The transverse-field Ising model on an 8-site fragment of the square lattice, at Γ = 4

With Pauli matrices on 8 sites, H = C − Γ Σ Xᵢ and C = Σ J ZᵢZⱼ over 8 bonds:
J = 1 on 2–5, 4–5, 5–7
J = −1 on 1–2, 3–4, 5–6, 6–8, 7–8
Bound the lowest energy E₀.

Bounds are rounded outwards (lower ones down, upper ones up), and the values g(b) are rounded down before they are summed. Errors come from the printed bounds.

C is least, −6, in 8 configurations, such as {5,6} down, which frustrates 6–8. So −6 − 8×4 = −38 ≤ E₀ ≤ −32, the energy with every X = 1. Give each site half of its bonds' energy, of size at most ½Σ|J|. Xᵢ anticommutes with that, so E₀ ≥ −2×√(4² + 0.5²) − 5×√(4² + 1²) − √(4² + 2²) ≥ −33.150.

No off-diagonal element is positive, so E₀ ≥ min Hψ/ψ over configurations, for any ψ > 0 (Barta). Take ψ = r^(C/2) with r = 0.885. If flipping site i raises C by 2bᵢ, then Hψ/ψ = Σ g(bᵢ) with g(b) = −b/2 − 4×0.885ᵇ, which is at least −4.454 at b = 4, −4.133 at 2, −4.04 at 1, −4 at 0, −4.02 at −1, −4.108 at −2, −4.521 at −4. The worst configuration at each value of C:
C | configurations | down spins of the worst | Hψ/ψ
−6 | 8 | {5,6} | g(4) + 3g(2) + 2g(1) + 2g(0) ≥ −32.933
−4 | 32 | {1,5,6} | g(4) + 2g(2) + g(1) + 3g(0) + g(−1) ≥ −32.78
−2 | 56 | {1,2,3,4,6,7} | 3g(2) + 2g(1) + g(0) + 2g(−2) ≥ −32.695
0 | 64 | {1} | 2g(2) + g(1) + 2g(0) + g(−1) + 2g(−2) ≥ −32.542
2 | 56 | {6} | 2g(1) + 4g(0) + g(−2) + g(−4) ≥ −32.709
4 | 32 | {1,6} | g(1) + 3g(0) + g(−1) + 2g(−2) + g(−4) ≥ −32.797
6 | 8 | {1,3,6} | 2g(0) + 2g(−1) + 3g(−2) + g(−4) ≥ −32.885
So Barta's bound is E₀ ≥ −32.933.

The eigenvector certifies −32.49861 ≤ E₀ ≤ −32.49860. It has mean X ≈ 0.98, and weight ≈ 0.065 on the 8 minima of C. Optimized Barta and Rayleigh bounds, with sizes counted after symmetry, and errors from that upper end relative to the 0.4986 that it gains below −32:
  log ψ ∝ C (1 parameter): −32.915 (84%) and −32.4968 (0.36%)
  a weight per bond (6 parameters): −32.879 (76%) and −32.4969 (0.34%)
  + ZᵢZⱼ at distance 2 (12 parameters): −32.533 (6.9%) and −32.49857 (<0.01%)
  + all ZᵢZⱼ (18 parameters): −32.514 (3.1%) and −32.49859 (<0.01%)
  + any function of each bᵢ (20 parameters): −32.5013 (0.54%) and −32.49860 (<0.01%)
Minimizing ⟨H⟩ subject only to ⟨O†O⟩ ≥ 0 needs no enumeration. It gives −32.5041 (1.1%; 60 moments) with O spanned by 1 and single Paulis, −32.5041 (1.1%; 97 moments) with bond ZZ too and −32.49863 (<0.01%; 388 moments) with all bond strings.

The two simple lower bounds at other fields, each retuned, with wC shared out among the sites and the rest bounded by C's minimum:
Γ | w | anticommutation ≥ | r | Barta ≥ | E₀ ≤
0.25 | 0.3 | −7.39 | 0.45 | −6.89 | −6.54
1 | 1 | −11.55 | 0.666 | −10.86 | −9.93
3 | 1 | −25.50 | 0.851 | −25.20 | −24.66
10 | 1 | −80.48 | 0.9514 | −80.38 | −80.19